Second-order bounds on the electron repulsion of CaCl

CaCl has a bond of 2.45 Å, with z pointing from Ca to Cl. Ĥ is the Coulomb Hamiltonian of 9 electrons (28 more are frozen) in 8 orbitals: 9σ² 10σ² 4π⁴ 11σ¹ of Hartree–Fock (ROHF) in cc-pVTZ, and the 3 virtual combinations closest to the ANO-RCC-MB space. Its rounded integrals define a finite-basis problem, not the continuum one. Energies are in Eh, with totals counted from E(ROHF) = −1136.378 Eh. The spin-averaged Fock levels are 9σ −1.001 (90% on Cl), 10σ −0.436 (96% on Cl), 4π −0.412 (98% on Cl), 11σ −0.101 (99% on Ca), 5π 0.060 (98% on Ca) and 12σ 0.146 (90% on Ca). Percentages are uncertified weights of orbitals on atoms and, below, of vectors in excitations i → a of the ROHF determinant (only the largest are listed).

ψ is the lowest of 616 ²A₁ states (in C₂v), and A is the electron repulsion, Σ1/r_ij over pairs of the 9 active electrons (in Eh). Operators are projected on these states. Enclose ⟨A⟩ in ψ with a width quadratic in the error of the trial states φ: configuration interaction with at most a given number of unpaired electrons, the seniority. A sharp floor under the second level may be used. Bounds are rounded outwards. Widths are taken from the printed bounds; other table entries, intermediate steps and diagnostics use unrounded values.

As exceptions, shares of the width and ratios quoted in the text come from the printed numbers. The bound s on the sine of φ's angle to ψ is rounded up.

On the ²A₁ states, verified factorizations give A₋ = 6.26 ≤ A ≤ A₊ = 14.78. The second ²A₁ level (93% 11σ → 12σ), rounded down, is β = 0.190. A verified Cholesky factorization of Ĥ − β plus a rank-one term proves that only ψ lies below it (this step needs the whole matrix, and is not timed below). Let E and a be the means in φ, r = (Ĥ − E)φ, σ = ‖r‖ and f = (A − a)φ. By Temple and Eckart, the sine of φ's angle to ψ is at most s = σ/√(σ² + (β − E)²).

For x ⊥ φ, subtracting [Ĥ, |x⟩⟨φ| − |φ⟩⟨x|] from A leaves ⟨A⟩ unchanged since ψ is an eigenstate (the hypervirial theorem). In φ, the mean becomes a′ = a − 2⟨r, x⟩ and the spread ρ = ‖f − Kx‖, where K is Ĥ − E projected off φ. Splitting ψ along and across φ then puts ⟨A⟩ between a′ ∓ 2sρ + s²(A∓ − a′ ∓ 2σ‖x‖), and solving Kx ≈ f removes the term linear in s.

Seniority 5 has E = −0.0025 and σ = 0.004788, so s = 0.004788/√(0.004788² + 0.1925²) ≈ 0.0249. It has a = 13.68994, ‖f‖ = 0.8054 and ⟨r, f⟩ = −7.13×10⁻⁵. On f, K has mean 0.49997 and root mean square 0.58367, so the best multiple is x = (0.49997/0.58367²) f = 1.47 f, with ρ = 0.8054×√(1 − (0.49997/0.58367)²) ≈ 0.416. With x minimizing ρ among m vectors f, Kf, …:
m | ms | ρ | ‖x‖ | a′ | 2sρ | lower | upper
0 | – | 0.805 | 0 | 13.68994 | 0.0401 | 13.645 | 13.731
1 | 2 | 0.416 | 1.18 | 13.69015 | 0.0207 | 13.664 | 13.712
2 | 3 | 0.185 | 2.09 | 13.68968 | 0.00920 | 13.675 | 13.700
4 | 5 | 0.0678 | 2.35 | 13.69003 | 0.00337 | 13.682 | 13.695
8 | 8 | 0.0238 | 2.42 | 13.69001 | 0.00118 | 13.6842 | 13.6919
16 | 10 | 0.00186 | 2.44 | 13.69002 | 9.26×10⁻⁵ | 13.6853 | 13.6908
32 | 16 | 2.97×10⁻⁶ | 2.44 | 13.69002 | 1.48×10⁻⁷ | 13.6854 | 13.6908

At m = 16 the bounds are 13.69002 − 9.26×10⁻⁵ − 0.000618×(7.430 + 0.023) and 13.69002 + 9.26×10⁻⁵ + 0.000618×(1.090 + 0.023). The two terms in ρ are then 3.4% of the width, against 93% at m = 0. The last x is 51% 4π → 5π, 27% 11σ → 12σ and 7.4% 10σ → 11σ, and its largest contributions to a′ − a are 5.7×10⁻⁵ (9σ 4π² → 5π² 12σ) and 2.3×10⁻⁵ (10σ 4π² → 5π² 12σ).

Diagonalization gives 13.6900, from which these errors are counted. Each row uses the first m within 15% of its best width, and the last column divides its width by 0.0337, the distance from ROHF's 13.7237 to the uncertified true 13.6900 (A₋ or A₊ marks a bound no better than that):
φ | dimension | σ | s | error of a | of the last a′ | width at m = 0 | m used | lower | upper | relative width
ROHF | 1 | 0.0482 | 0.246 | 0.034 | 0.0068 | 1.4 | 4 | 13.19 | 13.82 | 19
seniority 1 | 140 | 0.0386 | 0.199 | 0.029 | 0.0047 | 0.98 | 8 | 13.38 | 13.76 | 11
seniority 3 | 380 | 0.0321 | 0.166 | 0.015 | 0.0026 | 0.78 | 8 | 13.47 | 13.74 | 8.0
seniority 5 | 560 | 0.00479 | 0.0249 | −4.5×10⁻⁵ | 3.0×10⁻⁵ | 0.086 | 16 | 13.6853 | 13.6908 | 0.16

From seniority 1 to seniority 5, s falls 8.0-fold, the plain width 11-fold and the corrected one 69-fold. The ROHF value, 13.72366, is first excluded by seniority 5, and that proves that correlation in this space lowers ⟨A⟩ by 0.0328 to 0.0383 Eh.

Changing Ca–Cl from 2.45 Å, with new orbitals, seniority 5 gives:
Ca–Cl | ROHF | range | s | m | ρ | a′ | lower | upper
2.10 Å | 13.739 | [6.27, 14.69] | 0.022 | 16 | 0.0015 | 13.7150 | 13.7116 | 13.7156
2.90 Å | 13.569 | [6.23, 14.64] | 0.030 | 16 | 0.0023 | 13.5194 | 13.5128 | 13.5206
3.30 Å | 13.456 | [6.15, 14.47] | 0.034 | 16 | 0.0054 | 13.3901 | 13.3818 | 13.3918
3.90 Å | 13.351 | [5.96, 14.18] | 0.032 | 32 | 0.00010 | 13.2695 | 13.2624 | 13.2705

So ⟨A⟩ falls at each step from 2.10 Å to 3.90 Å.